Glauber dynamics of the Ising ferromagnet on the square lattice with diagonals

Every site of the square lattice with diagonals (each site has 4 axial bonds and 4 diagonal bonds) has a spin + or −. A configuration's weight has a factor 4/3 per axial bond with equal spins and 10/9 per diagonal bond with equal spins. At rate 1 each site is redrawn given the rest. Bound the generator's least nonzero decay rate Δ, for all large periodic systems whose sides are multiples of 6 cells.

All bounds and ranges are rounded outwards (lower limits down, upper ones up). The percentage width comes from the printed bounds.

Dobrushin's bound. A one-site difference between two coupled copies heals at rate 1. It spreads to a neighbour no faster than its influence, the total variation by which it changes that neighbour's law. So Δ ≥ 1 − Σ influence. Throughout, outside neighbours are treated as independent, even if shared or adjacent, which only adds cases. A site's law, as one neighbour (the partner) changes, with one row for each value of its odds:
other neighbours | odds +:− without the partner | P(+) if the partner is +, − | influence (decimals rounded up)
axial bond (largest only):
axial +++, diagonal −−−− | 972:625 | 1296/1921, 729/1354 | 0.1363
axial ++−, diagonal ++−− | 4:3 | 16/25, 1/2 | 7/50
axial ++−, diagonal +−−− | 27:25 | 36/61, 81/181 | 0.1427
axial ++−, diagonal −−−− | 2187:2500 | 729/1354, 6561/16561 | 0.1423
axial +−−, diagonal ++++ | 2500:2187 | 10000/16561, 625/1354 | 0.1423
axial +−−, diagonal +++− | 25:27 | 100/181, 25/61 | 0.1427
axial +−−, diagonal ++−− | 3:4 | 1/2, 9/25 | 7/50
axial −−−, diagonal ++++ | 625:972 | 625/1354, 625/1921 | 0.1363
diagonal bond (largest only):
axial +++−, diagonal +−− | 8:5 | 16/25, 36/61 | 76/1525
axial +++−, diagonal −−− | 162:125 | 36/61, 729/1354 | 0.0518
axial ++−−, diagonal +++ | 1000:729 | 10000/16561, 100/181 | 0.0514
axial ++−−, diagonal ++− | 10:9 | 100/181, 1/2 | 19/362
axial ++−−, diagonal +−− | 9:10 | 1/2, 81/181 | 19/362
axial ++−−, diagonal −−− | 729:1000 | 81/181, 6561/16561 | 0.0514
axial +−−−, diagonal +++ | 125:162 | 625/1354, 25/61 | 0.0518
axial +−−−, diagonal ++− | 5:8 | 25/61, 9/25 | 76/1525
With the largest influences rounded up, 1 − (4·0.1427 + 4·19/362) gives Δ ≥ 0.219.

Pairs. Minus the generator is a sum H of projectors hₓ = 1 − (conditional average over site x), which commute unless adjacent, so H² ≥ H + Σ{h,h′} over bonds. Also {h,h′} ≥ −c(h + h′), with c the two sites' maximal correlation given the rest. The largest distinct values:
bond | their odds without each other | joint weights | c²
axial | 27:25, 27:25 | [[2916,2025], [2025,2500]] | 3189375²/(4941·4525·4941·4525) = 0.02035
diagonal | 10:9, 10:9 | [[100,81], [81,81]] | 1539²/(181·162·181·162) = 361/131044
So the largest c on each bond equals the largest influence, and this gains nothing on Dobrushin.

Clusters. A semidefinite program shares the products in H² among the bonds and the connected sets of k sites, so that each set's Σb{h,h′} + Σah is ≥ 0 for every boundary. Then Δ ≥ 1 − Σa, summed over the sets that contain a site.
k | shapes | boundary cases | Δ ≥ (each a constant) | Δ ≥ (each a depends on the neighbours) | unknowns in the latter | seconds
2 | 2 | 420 | 0.219 | 0.254 | 80 | 0.2
3 | 4 | 15160 | 0.228 | 0.269 | 512 | 43
Without the positive products of non-neighbours, k = 3 gives 0.268.

Upper bound. Δ ≤ ⟨H²⟩/⟨H⟩ for any test function. Take Σεₓuₓ, with u = 1, −1 on +, − and ε of one sign. With dₓ = hₓuₓ, the ratio is 1 + 2Σ_bonds Re(ε*ε′)⟨dd′⟩/Σ_sites |ε|²⟨d²⟩. Each average lies between its extremes over all boundary conditions of a surrounding patch:
patch | ⟨d²⟩ | ⟨dd′⟩ axial | ⟨dd′⟩ diagonal | Δ ≤
14 sites (0.08 s) | 0.843 to 0.894 | −0.118 to −0.107 | −0.0425 to −0.0381 | 0.351
20 sites (1 s) | 0.865 to 0.887 | −0.117 to −0.11 | −0.0421 to −0.0395 | 0.326
Per cell, the last is 1 + (−4·0.11 − 4·0.0395)/(0.887). So 0.269 ≤ Δ ≤ 0.326, a width of 17% of the upper bound.